Band bottom of a tetragonal array of quantum dots with space group P4/mmm

A particle in the infinite continuum has H = −∇²/(4π²) + V. The cell is spanned by perpendicular vectors of lengths 1, 1 and 0.8. With centres in fractional coordinates, V = −2 in a cube of side 0.46 (parallel to the axes) centred at (1/2, 1/2, 1/2); and V = 0 elsewhere. Bound its least energy E₀.

Bounds are rounded outwards (lower ones down, upper ones up), and each term in a sum's upper bound is rounded up. Percentage widths come from the printed numbers.

The cubes fill f = 0.46³/0.8 ≈ 0.12167 of the cell. So ⟨V⟩ ≈ −0.24334, its variance is σ² ≈ 0.4275, and −2 ≤ E₀ ≤ −0.243. Wave vectors are listed in the reciprocal basis, so exp(2πi G·r) is periodic for integers G = (h, j, l), and |G|² = h² + j² + 1.5625l². The ground state is periodic, and every wave but the constant has kinetic energy t = |G|² ≥ 1. Temple's bound fails, since 1 − 2 doesn't exceed ⟨V⟩. Capping all those t at 1 lowers H to 1 + V minus the projector on the constant. So E is a lower bound if 1 + V − E is positive, with harmonic mean at least 1. At E = −1.203 that mean is 1/(0.12167/0.203 + 0.87833/2.203) ≈ 1.0019.

The Fourier coefficients are V(G) = V f F S, where F is the product of sin x/x at x = π × side × each Cartesian component of G, and S is the mean of exp(−2πi G·r) over the centres. Let w sum |V(G)|² over a set of equivalent G, so that by Parseval the w total σ². Off the constant, H ≥ t − 2, so by the Schur complement any E below −1 with Σ w/(t − 2 − E) ≤ ⟨V⟩ − E is a lower bound. Try E = −1.152, with F and w calculated from unrounded values:

G | count | t | F | S | w | w/(t − 0.848) ≤
(1, 0, 0) | 4 | 1 | 0.687 | −1 | 0.11163 | 0.7345
(0, 0, 1) | 2 | 1.5625 | 0.538 | −1 | 0.03432 | 0.0481
(1, 1, 0) | 4 | 2 | 0.471 | 1 | 0.05261 | 0.0457
(1, 0, 1) | 8 | 2.5625 | 0.370 | 1 | 0.06469 | 0.0378
(1, 1, 1) | 8 | 3.5625 | 0.254 | −1 | 0.03049 | 0.0113
(2, 0, 0) | 4 | 4 | 0.086 | 1 | 0.00175 | 0.0006
(2, 1, 0) | 8 | 5 | 0.059 | −1 | 0.00165 | 0.0004
(2, 0, 1) | 8 | 5.5625 | 0.046 | −1 | 0.00102 | 0.0003

The remaining 0.1293, or 30% of σ², has t ≥ 6.25 and adds at most 0.0240. The total, 0.9027, is under ⟨V⟩ − E ≥ 0.9086, so E₀ ≥ −1.152, which beats −1.203.

Now keep all waves below t = Λ, and write [g] for a function's matrix in them. Schur's bound subtracts ([V²] − [V]²)/(Λ − 2 − E) from [V]. Capping the kinetic energy at Λ replaces [V] by [1/(Λ + V − E)]⁻¹ − Λ + E, since a positive g is at least [1/g]⁻¹. Either way, E is a lower bound if t plus that matrix has no eigenvalue below E.

waves | Λ | Ritz (upper) | Schur | capped | width/(⟨V⟩ − E₀) | time
1 | 1 | −0.24 | −1.38 | −1.21 | 246% | 3 ms
19 | 3.56 | −0.56 | −0.81 | −0.72 | 41% | 4 ms
47 | 6.25 | −0.622 | −0.682 | −0.671 | 12% | 5 ms
153 | 13 | −0.631 | −0.650 | −0.649 | 4.6% | 27 ms
395 | 24.25 | −0.6356 | −0.6421 | −0.6418 | 1.6% | 0.2 s
1011 | 45 | −0.6371 | −0.6395 | −0.6395 | 0.61% | 2.2 s

So −0.6395 ≤ E₀ ≤ −0.6371. The table's percentages take ⟨V⟩ − E₀ as 0.39376. From 153 waves on, the width falls about as Λ^−1.6. The Ritz state has kinetic energy 0.53, and 58% of its weight in the cubes, which fill 12%.

Second-order perturbation theory has Σw/t ≈ 0.1116 + 0.0220 + 0.0263 + 0.0252 + 0.0086 + 0.0004 + 0.0003 + 0.0002, plus at most 0.0207. Its energy, in [−0.459, −0.437], is provably too high.

At other strengths:

V scaled by | ⟨V⟩ | capped, one wave | E₀ from 395 waves
−1 | 0.243 | 0.083 | [0.1306, 0.1321]
0.25 | −0.061 | −0.102 | [−0.0763, −0.0759]
1 | −0.243 | −1.203 | [−0.6418, −0.6356]
4 | −0.973 | −7.137 | [−5.775, −5.725]